Two fermions and an impurity in a one-dimensional trap

Two identical fermions A of mass 3 and an atom B of mass 4 move on a continuous line, each in a harmonic trap with ħ = ω = 1. Pairs repel by gδ(x − x′), with g(AB) = 1. E is the second level of odd parity of the internal motion, without the centre of mass's ½.

Bounds are rounded outwards (lower ones down, upper ones up). Gaps come from the printed numbers.

In mass-scaled coordinates this is a plane oscillator, where a pair of reduced mass μ makes a δ line of strength γ = g√μ: 1√(12/7) = 1.3093 for AB. Each ordering fills a wedge of angle φ, with cos²φ = (3/2) × (12/7)/3² = 2/7 (57.688°) for AAB and cos²φ = (12/7) × (12/7)/4² = 9/49 (64.623°) for ABA. Free levels are 2, 4, 4, 6, 6, 6, 8, 8, …, and hard cores on all three pairs give 1 + 180°/57.688° in AAB, so 4 ≤ E ≤ 4.121.

In the free states with (2, 1) and (0, 3) quanta along and across AA, √π V = 2 × 1.3093 × [[0.1822, 0.2777], [0.2777, 155/343]] ≈ [[0.477, 0.727], [0.727, 1.183]], with eigenvalues 0.022 and 1.638, so first order estimates 4 + 0.022/√π = 4.012.

Weinstein weakens each line by letting it act on only n Hermite modes. With G their free resolvent, each negative eigenvalue of 1/γ + G(ε) is a level lifted above ε. One mode for each line lifts this level by less than 0.01.

Rayleigh–Ritz with polynomials in each wedge's polar coordinates gives upper bounds. Gaps are relative to the shift from 4, about 0.0116.
n | trial functions | lower | upper | gap | time
1 | hard cores | 4.00 | 4.13 | 1121% | 30 ms
2 | hard cores | 4.01 | 4.13 | 1034% | 30 ms
4 | 40 | 4.011643 | 4.011657 | 0.12% | 40 ms
8 | 84 | 4.01164487 | 4.01164501 | 0.0012% | 50 ms
So 4.01164487 ≤ E ≤ 4.01164501.

The same methods enclose the other low levels of this symmetry.
level | free | bounds (lower at n = 8) | all cores hard
lowest | 2 | [2.739464, 2.739483] | 1 + 180°/64.623° ≈ 3.785 in ABA
third | 4 | [4.657300, 4.657352] | 3 + 180°/64.623° ≈ 5.785 in ABA
fourth | 6 | [6.009925, 6.009927] | 3 + 180°/57.688° ≈ 6.120 in AAB
fifth | 6 | [6.500750, 6.500761] | 1 + 360°/57.688° ≈ 7.240 in AAB
sixth | 6 | [6.610845, 6.610943] | 5 + 180°/64.623° ≈ 7.785 in ABA

Scaling all couplings:
g(AB) | lower at n = 16 | upper
0.1 | 4.0012226 | 4.0012227
0.5 | 4.0059843 | 4.0059844
2 | 4.0219807 | 4.0219808
10 | 4.0686481 | 4.0686491